An electron in a disc with a magnetic field: local-energy bounds

In effective atomic units, H = ½(−i∇ + A)² acts in the 2D continuum region r < 0.5, with ψ = 0 at r = 0.5. The vector potential A_φ = 4r describes a uniform field B = 8. States go as e^(imφ). Bound E, the lowest level with m = 0, from both sides. Levels are counted within that sector.

Bounds, including intermediate ones, are rounded outwards (lower ones down, upper ones up). Gaps and shortfalls come from the printed numbers.

Here ½(m/r + A_φ)² = 8r². Since 8r² ≥ 0, and the lowest level without it is at least 11.56, E ≥ 11.56.

Put r = ½x and write the radial function as f(x). On 0 < x < 1,
  Hf = [−2x f″ − 2f′ + 2x³ f]/x.
The boundary condition is f(1) = 0. If f > 0 inside, E lies between the extremes of the local energy e = Hf/f (Barta). For e to stay finite, f needs f′(0) = 0 and f″(1) = −f′(1).

Degree 3 allows:
  f = (1 − x)(5 + 5x − 4x²) = 5 − 9x² + 4x³,
  f′ = −18x + 12x²,
  f″ = −18 + 24x,
  x·Hf = 72x − 72x² + 10x³ − 18x⁵ + 8x⁶,
  e = (72 + 10x² + 10x³ − 8x⁴)/(5 + 5x − 4x²).
Expand both polynomials in x^j(1 − x)^(4 − j):
j | numerator | denominator | ratio
0 | 72 | 5 | 14.40
1 | 288 | 25 | 11.52
2 | 442 | 41 | 10.78
3 | 318 | 27 | 11.78
4 | 84 | 6 | 14.00
The denominators are positive, so f has no other zero and e is a weighted mean of the ratios. Rows 2 and 0 prove 10.78 ≤ E ≤ 14.40. Subdivision sharpens that to 11.57 ≤ E ≤ 14.40, with e least near x = 0.48.

Degree 7 does better:
  f = (1 − x)(122 + 122x − 61x² − 61x³ + 15x⁴ + 17x⁵ − 6x⁶) = 122 − 183x² + 76x⁴ + 2x⁵ − 23x⁶ + 6x⁷,
  f′ = −366x + 304x³ + 10x⁴ − 138x⁵ + 42x⁶,
  f″ = −366 + 912x² + 40x³ − 690x⁴ + 252x⁵,
  x·Hf = 1464x − 2188x³ − 100x⁴ + 1290x⁵ − 588x⁶ + 152x⁷ + 4x⁸ − 46x⁹ + 12x¹⁰,
  e = (1464 + 1464x − 724x² − 824x³ + 466x⁴ − 122x⁵ + 30x⁶ + 34x⁷ − 12x⁸)/(122 + 122x − 61x² − 61x³ + 15x⁴ + 17x⁵ − 6x⁶).
Expand both polynomials in x^j(1 − x)^(8 − j):
j | numerator | denominator | ratio
0 | 1464 | 122 | 12.0000
1 | 13176 | 1098 | 12.0000
2 | 50516 | 4209 | 12.0019
3 | 107560 | 8967 | 11.9951
4 | 139206 | 11605 | 11.9953
5 | 112246 | 9349 | 12.0062
6 | 55096 | 4588 | 12.0087
7 | 15088 | 1258 | 11.9936
8 | 1776 | 148 | 12.0000
Rows 7 and 6, rounded outwards, prove 11.9936 ≤ E ≤ 12.0088. Subdivision sharpens that to 11.9986 ≤ E ≤ 12.0022, with e least near x = 0.94.

The next level in the sector is Δ ≈ 49.6 higher. Polynomials fitted to flatten e about a numerical solution's energy, checked exactly, give:
degree | lower | upper | gap/Δ | seconds
5 | 11.94 | 12.06 | 0.0024 | 0.007
7 | 11.9987 | 12.0013 | 5.2e-5 | 0.01
9 | 11.999979 | 12.000021 | 8.5e-7 | 0.01

At E ≈ 12.00 the eigenfunction's series begins 1 − 1.5x² + 0.625x⁴, and f/122 begins 1 − 1.5x² + 0.623x⁴ + 0.0164x⁵. The printed f of degree 7 has ⟨r⟩ ≈ 0.2107, against 0.2107 for the eigenfunction (both uncertified). Its bounds are 7.3e-5 Δ apart, while its mean energy agrees with E to 1e-8 Δ. The comparison bound falls short of the best upper bound by 0.0089 Δ (potential's minimum).

Local-energy bounds on the lowest level at five values of m:
m | lower | upper
1 | 34.028 | 34.029
0 | 11.999 | 12.001
−1 | 26.028 | 26.029
−2 | 45.566 | 45.567
−3 | 70.340 | 70.341
So E lies below every level of m = 1, −1, −2 and −3.